Be₃He¹³⁺ as an irregular cluster: a two-sided bound from Temple's inequality, with the next level bounded by Sturmians

An electron moves around these fixed nuclei, with positions (x, y, z) in bohr:
  1: charge 2 at (−0.32, 0.1, −0.12)
  2: charge 4 at (−0.2, −0.19, 0.02)
  3: charge 4 at (0.27, −0.02, −0.09)
  4: charge 4 at (−0.03, 0.19, 0.07)
E is the ground-state energy. In atomic units, without the constant repulsion between the nuclei, H = −∇²/2 + V, where V is the sum over the nuclei of −(charge)/(distance from the nucleus). Write Δ for ∇².
A variational calculation with many Gaussians gives E ≈ −35.178 (computed). It guides the search, but the proof does not rely on it. The task is to bound E from both sides, without a basis set. Proved bounds are rounded outwards at each step, and the window comes from the printed bounds.

Let E₁ be the next level. On these states (H − E)(H − E₁) ≥ 0, as no level lies between. For a trial state with mean ⟨H⟩ < E₁ and variance σ² = ⟨H²⟩ − ⟨H⟩², that gives
  ⟨H⟩ − σ²/(E₁ − ⟨H⟩) ≤ E ≤ ⟨H⟩ (Temple's inequality).
E₁ may be replaced by a proved lower bound that is still above ⟨H⟩, but not by a variational estimate, which is too high. So first bound E₁ from below.

Let T = (k² − ∇²)/2. By the Birman–Schwinger principle, H has as many levels below −k²/2 as −kT⁻¹V has eigenvalues above k. For one nucleus of charge Z, that operator's eigenvalues are Z/n, and its eigenfunctions are the Sturmians of shell n, which are hydrogen-like orbitals that all have the exponent k. Keep the shells n ≤ N on each nucleus, and raise its other eigenvalues to Z/(N + 1). In the inner product ⟨f|T|g⟩, that gives
  −kT⁻¹V ≤ C + F,
where the number C is the sum of Z/(N + 1) over the nuclei, and F is the sum of Z(1/n − 1/(N + 1)) times the projection on each shell that is kept. F has finite rank, so its eigenvalues are those of a small matrix of the Sturmians' overlaps. These are polynomials times exponentials, such as (1 + kR) exp(−kR) for two 1s Sturmians a distance R apart. If C plus F's second largest eigenvalue on these states is at most k, then E₁ ≥ −k²/2. Here are the smallest such k, rounded up, as shells are added:
  N | size of the matrix | C | k | F's two largest eigenvalues | −k²/2, rounded down
  1 | 4 | 7.000 | 8.91 | 2.478, 1.910 | −39.7
  2 | 20 | 4.667 | 7.38 | 4.387, 2.705 | −27.3
  3 | 56 | 3.500 | 7.03 | 5.636, 3.527 | −24.8
At k = 7.03, the condition was verified in interval arithmetic, which proves E₁ ≥ −24.8.

Terms that are alike share a coefficient, and are written as sums:
  Σ is over all the nuclei
  Σ_A is over nucleus 1
  Σ_B is over nucleus 2
  Σ_C is over nucleus 3
  Σ_D is over nucleus 4
  Σ_K is over the pair (1, 2), 0.34 apart
  Σ_L is over the pair (1, 4), 0.36 apart
  Σ_M is over the pair (2, 4), 0.42 apart
  Σ_N is over the pair (3, 4), 0.40 apart
  Σ_O is over the pair (2, 3), 0.51 apart
  Σ_T is over the triple (1, 2, 4)
  Σ_U is over the triple (2, 3, 4)
Inside a sum, a, b and d are the electron's distances from the first, second and third nucleus. So |∇a| = 1 and Δa = 2/a, and c = ∇a·∇b is the cosine of the angle between the directions to the two nuclei. Also r² = x² + y² + z².

Now take ψ = P, with P a combination of Slater-like functions, so that Hψ = VP − ΔP/2. The variance is the mean square of Hψ/ψ − ⟨H⟩, the deviation of the local energy. The tables of regions show where that is large, but do not steer the search. Each round scans a fixed list of functions, with exponents and constants sized from the variational calculation, skipping any that are nearly combinations of those in use. Of the candidates that do not raise ⟨H⟩ too far, it keeps the one that gives the least σ². The others shown are sampled afterwards, favouring a low σ² or ⟨H⟩ but leaving out near-ties with the one kept. These rounds are only computed, and the last state is then treated rigorously.

Using the computed E, draw an exponent at random near 0.9√(−2E), and round it. Start with equal orbitals on all the nuclei, P = Σ(exp(−7.2a)).
Then ⟨H⟩ ≈ −32.9 and σ² ≈ 320. Temple's correction is about 320/8.1 ≈ 40.

Round 1. The variance comes from these regions:
  region | probability | share of σ² | mean deviation there
  within 0.1 of nucleus 1 | 4% | 48% | 43
  within 0.1 of nucleus 2 | 3% | 11% | 17
  within 0.1 of nucleus 3 | 3% | 15% | 26
  within 0.1 of nucleus 4 | 4% | 9% | 13
  in between | 84% | 17% | −4
  over 0.5 from every nucleus | 2% | under 0.5% | −0.7
Some of the candidates have these Laplacians:
  f = Σ_M((a − b)² exp(−3.6a − 3.6b)), Δf = Σ_M((4(a − b)/a − 7.2(a − b)²/a − 4(a − b)/b − 7.2(a − b)²/b + 4(1 − c) + 25.92(1 + c)(a − b)²) exp(−3.6a − 3.6b)).
  f = Σ_C(a² exp(−7.2a)), Δf = Σ_C((6 − 43.2a + 51.84a²) exp(−7.2a)).
  f = exp(−7.2√(0.05 + r²)), Δf = (51.84r²/(0.05 + r²) + 7.2r²/((0.05 + r²)√(0.05 + r²)) − 21.6/√(0.05 + r²)) exp(−7.2√(0.05 + r²)).
  f = Σ_O(exp(−7.2b)/(0.3 + a)), Δf = Σ_O((−14.4/(b(0.3 + a)) + 51.84/(0.3 + a) − 2/(a(0.3 + a)²) + 14.4c/(0.3 + a)² + 2/(0.3 + a)³) exp(−7.2b)).
With the coefficients that minimize σ² for each of the 90 candidates, the results include:
  function | its coefficient | ⟨H⟩ | σ²
  Σ_M((a − b)² exp(−3.6a − 3.6b)) | −7.2 | −32.75 | 293
  Σ_C(a² exp(−7.2a)) | 35 | −30.68 | 132
  exp(−7.2√(0.05 + r²)) | 7.2 | −34.76 | 46.4
  Σ_O(exp(−7.2b)/(0.3 + a)) | 0.24 | −32.87 | 313
  Σ_U(exp(−2.4a − 2.4b − 2.4d)) | 16 | −34.91 | 14.3
Keep Σ_U(exp(−2.4a − 2.4b − 2.4d)). Rounded, P = Σ(exp(−7.2a)) + 16 Σ_U(exp(−2.4a − 2.4b − 2.4d)).
Then ⟨H⟩ ≈ −34.9 and σ² ≈ 14. Temple's correction is about 14/10 ≈ 1.4.

Round 2. The variance comes from these regions:
  region | probability | share of σ² | mean deviation there
  within 0.1 of nucleus 1 | 1% | 33% | 10
  within 0.1 of nucleus 2 | 2% | 3% | −3.8
  within 0.1 of nucleus 3 | 2% | under 0.5% | −0.3
  within 0.1 of nucleus 4 | 4% | 12% | −6
  in between | 89% | 51% | 0.2
  over 0.5 from every nucleus | 2% | 1% | 2.0
Some of the candidates have these Laplacians:
  f = Σ_A(a exp(−10a)), Δf = Σ_A((2/a − 40 + 100a) exp(−10a)).
  f = Σ_O((b − a) exp(−7.2b)), Δf = Σ_O((−2/a + 2/b − 14.4(b − a)/b + 14.4(c − 1) + 51.84(b − a)) exp(−7.2b)).
  f = Σ_A(exp(−7.2a)/(0.3 + a)), Δf = Σ_A((−14.4/(a(0.3 + a)) + 51.84/(0.3 + a) − 2/(a(0.3 + a)²) + 14.4/(0.3 + a)² + 2/(0.3 + a)³) exp(−7.2a)).
  f = y² exp(−10√(0.2 + r²)), Δf = (2 + 100r²y²/(0.2 + r²) + 10r²y²/((0.2 + r²)√(0.2 + r²)) − 70y²/√(0.2 + r²)) exp(−10√(0.2 + r²)).
  f = x exp(−7.2√(0.2 + r²))/(0.2 + r²), Δf = (−36x/((0.2 + r²)√(0.2 + r²)) − 10x/(0.2 + r²)² + 51.84r²x/(0.2 + r²)² + 36r²x/((0.2 + r²)²√(0.2 + r²)) + 8r²x/(0.2 + r²)³) exp(−7.2√(0.2 + r²)).
With the coefficients that minimize σ² for each of the 89 candidates, the results include:
  function | its coefficient | ⟨H⟩ | σ²
  Σ_A(a exp(−10a)) | 3.9 | −34.95 | 9.91
  Σ_O((b − a) exp(−7.2b)) | −0.39 | −34.88 | 13.9
  Σ_A(exp(−7.2a)/(0.3 + a)) | −0.15 | −34.96 | 6.68
  y² exp(−10√(0.2 + r²)) | 120 | −34.91 | 14.1
  x exp(−7.2√(0.2 + r²))/(0.2 + r²) | −9.7 | −35.03 | 12.0
Keep Σ_A(exp(−7.2a)/(0.3 + a)). Rounded, P = Σ(exp(−7.2a)) + 10 Σ_U(exp(−2.4a − 2.4b − 2.4d)) − 0.15 Σ_A(exp(−7.2a)/(0.3 + a)).
Then ⟨H⟩ ≈ −34.97 and σ² ≈ 6.8. Temple's correction is about 6.8/10 ≈ 0.68.

Round 3. The variance comes from these regions:
  region | probability | share of σ² | mean deviation there
  within 0.1 of nucleus 1 | 1% | 3% | 0.3
  within 0.1 of nucleus 2 | 3% | 7% | 0.8
  within 0.1 of nucleus 3 | 2% | 14% | 4
  within 0.1 of nucleus 4 | 3% | 4% | −2.1
  in between | 89% | 71% | −0.1
  over 0.5 from every nucleus | 2% | 1% | 2.0
Some of the candidates have these Laplacians:
  f = Σ_K(ab exp(−10a − 10b)), Δf = Σ_K((2a/b + 2b/a − 20a(2 + c) − 20b(2 + c) + 2c + 200ab(1 + c)) exp(−10a − 10b)).
  f = Σ_L(exp(−5a − 5b)), Δf = Σ_L((−10/a − 10/b + 50 + 50c) exp(−5a − 5b)).
With the coefficients that minimize σ² for each of the 88 candidates, the results include:
  function | its coefficient | ⟨H⟩ | σ²
  Σ_K(ab exp(−10a − 10b)) | 91 | −34.998 | 5.81
  exp(−7.2√(0.05 + r²)) | −1.8 | −34.944 | 6.35
  Σ_L(exp(−5a − 5b)) | 1.9 | −35.051 | 4.58
  Σ_T(exp(−2.4a − 2.4b − 2.4d)) | 2.8 | −35.107 | 3.20
  Σ_O((b − a) exp(−7.2b)) | 0.29 | −34.989 | 6.29
Keep Σ_T(exp(−2.4a − 2.4b − 2.4d)). Rounded, P = Σ(exp(−7.2a)) + 9 Σ_U(exp(−2.4a − 2.4b − 2.4d)) − 0.18 Σ_A(exp(−7.2a)/(0.3 + a)) + 3 Σ_T(exp(−2.4a − 2.4b − 2.4d)).
Then ⟨H⟩ ≈ −35.11 and σ² ≈ 3.2. Temple's correction is about 3.2/10 ≈ 0.32.

Round 4. The variance comes from these regions:
  region | probability | share of σ² | mean deviation there
  within 0.1 of nucleus 1 | 1% | 9% | 3.3
  within 0.1 of nucleus 2 | 3% | 2% | −1.0
  within 0.1 of nucleus 3 | 2% | 13% | 2.3
  within 0.1 of nucleus 4 | 3% | 17% | −3.6
  in between | 89% | 56% | within ±0.05
  over 0.5 from every nucleus | 2% | 3% | 2.1
Some of the candidates have these Laplacians:
  f = Σ_D(a exp(−20a)), Δf = Σ_D((2/a − 80 + 400a) exp(−20a)).
  f = Σ_M((b − a) exp(−7.2b)), Δf = Σ_M((−2/a + 2/b − 14.4(b − a)/b + 14.4(c − 1) + 51.84(b − a)) exp(−7.2b)).
  f = Σ_M(exp(−1.44a − 5.76b)), Δf = Σ_M((−2.88/a − 11.52/b + 2.0736(17 + 8c)) exp(−1.44a − 5.76b)).
  f = Σ_L(exp(−1.44a − 5.76b)), Δf = Σ_L((−2.88/a − 11.52/b + 2.0736(17 + 8c)) exp(−1.44a − 5.76b)).
  f = z exp(−7.2√(0.2 + r²))/(0.2 + r²), Δf = (−36z/((0.2 + r²)√(0.2 + r²)) − 10z/(0.2 + r²)² + 51.84r²z/(0.2 + r²)² + 36r²z/((0.2 + r²)²√(0.2 + r²)) + 8r²z/(0.2 + r²)³) exp(−7.2√(0.2 + r²)).
With the coefficients that minimize σ² for each of the 87 candidates, the results include:
  function | its coefficient | ⟨H⟩ | σ²
  Σ_D(a exp(−20a)) | no gain (meaning under about 1%)
  Σ_M((a − b)² exp(−3.6a − 3.6b)) | 10 | −35.133 | 1.84
  Σ_M((b − a) exp(−7.2b)) | −0.59 | −35.129 | 2.44
  Σ_M(exp(−1.44a − 5.76b)) | 0.86 | −35.136 | 2.26
  Σ_L(exp(−1.44a − 5.76b)) | 0.86 | −35.139 | 2.08
  z exp(−7.2√(0.2 + r²))/(0.2 + r²) | −1.2 | −35.104 | 3.13
Keep Σ_M((a − b)² exp(−3.6a − 3.6b)). Rounded, P = Σ(exp(−7.2a)) + 12 Σ_U(exp(−2.4a − 2.4b − 2.4d)) − 0.18 Σ_A(exp(−7.2a)/(0.3 + a)) + 5 Σ_T(exp(−2.4a − 2.4b − 2.4d)) + 10 Σ_M((a − b)² exp(−3.6a − 3.6b)).
Then ⟨H⟩ ≈ −35.13 and σ² ≈ 1.8. Temple's correction is about 1.8/10 ≈ 0.18.

Round 5. The variance comes from these regions:
  region | probability | share of σ² | mean deviation there
  within 0.1 of nucleus 1 | 1% | 11% | 2.6
  within 0.1 of nucleus 2 | 3% | 15% | 1.2
  within 0.1 of nucleus 3 | 1% | 3% | −1.7
  within 0.1 of nucleus 4 | 4% | 7% | −1.4
  in between | 89% | 60% | within ±0.05
  over 0.5 from every nucleus | 2% | 4% | 2.1
Some of the candidates have these Laplacians:
  f = Σ_C(exp(−7.2a)), Δf = Σ_C((51.84 − 14.4/a) exp(−7.2a)).
  f = Σ_B(a² exp(−10a)), Δf = Σ_B((6 − 60a + 100a²) exp(−10a)).
  f = Σ_A(a² exp(−20a)), Δf = Σ_A((6 − 120a + 400a²) exp(−20a)).
  f = Σ_L(exp(−7.2a − 3.6b)), Δf = Σ_L((−14.4/a − 7.2/b + 12.96(5 + 4c)) exp(−7.2a − 3.6b)).
With the coefficients that minimize σ² for each of the 86 candidates, the results include:
  function | its coefficient | ⟨H⟩ | σ²
  Σ_C(exp(−7.2a)) | 3.3 | −35.147 | 1.34
  Σ_B(a² exp(−10a)) | 2.8 | −35.131 | 1.81
  Σ_A(a² exp(−20a)) | −25 | −35.137 | 1.68
  Σ_L(exp(−7.2a − 3.6b)) | no gain
  Σ_A(a exp(−10a)) | −2.4 | −35.142 | 1.41
Keep Σ_C(exp(−7.2a)). Rounded, P = Σ(exp(−7.2a)) + 50 Σ_U(exp(−2.4a − 2.4b − 2.4d)) − 0.1 Σ_A(exp(−7.2a)/(0.3 + a)) + 26 Σ_T(exp(−2.4a − 2.4b − 2.4d)) + 90 Σ_M((a − b)² exp(−3.6a − 3.6b)) + 3.3 Σ_C(exp(−7.2a)).
Then ⟨H⟩ ≈ −35.15 and σ² ≈ 1.4. Temple's correction is about 1.4/10 ≈ 0.14.

Round 6. The variance comes from these regions:
  region | probability | share of σ² | mean deviation there
  within 0.1 of nucleus 1 | 1% | 4% | 1.7
  within 0.1 of nucleus 2 | 3% | 11% | 1.2
  within 0.1 of nucleus 3 | 2% | 2% | −0.5
  within 0.1 of nucleus 4 | 4% | 12% | −1.6
  in between | 89% | 65% | within ±0.05
  over 0.5 from every nucleus | 1% | 6% | 2.0
Some of the candidates have these Laplacians:
  f = Σ_L((a² − b²) exp(−20a)), Δf = Σ_L((−120a + 40b²/a + 400a² − 400b² + 80bc) exp(−20a)).
  f = Σ_N(b² exp(−7.2a)), Δf = Σ_N((6 − 14.4b²/a + 51.84b² − 28.8bc) exp(−7.2a)).
With the coefficients that minimize σ² for each of the 85 candidates, the results include:
  function | its coefficient | ⟨H⟩ | σ²
  Σ_L((a² − b²) exp(−20a)) | −2.0 | −35.147 | 1.27
  y² exp(−10√(0.2 + r²)) | no gain
  Σ_N(b² exp(−7.2a)) | no gain
  Σ_M(exp(−1.44a − 5.76b)) | 3.9 | −35.160 | 1.01
Keep Σ_M(exp(−1.44a − 5.76b)). Rounded, P = Σ(exp(−7.2a)) + 70 Σ_U(exp(−2.4a − 2.4b − 2.4d)) − 0.04 Σ_A(exp(−7.2a)/(0.3 + a)) + 34 Σ_T(exp(−2.4a − 2.4b − 2.4d)) + 120 Σ_M((a − b)² exp(−3.6a − 3.6b)) + 5 Σ_C(exp(−7.2a)) + 4 Σ_M(exp(−1.44a − 5.76b)).
Then ⟨H⟩ ≈ −35.16 and σ² ≈ 1.0. Temple's correction is about 1.0/10 ≈ 0.10.
One more round still finds a gain, but only six rounds were planned, so stop here.

For the last state kept, integration with interval arithmetic on boxes, with separate bounds at the nuclei and far away, gives −35.166 ≤ ⟨H⟩ ≤ −35.151 and σ² ≤ 1.06. Temple's correction is at most 1.06/10.3 ≤ 0.103, which proves −35.269 ≤ E ≤ −35.151, a window of 0.12.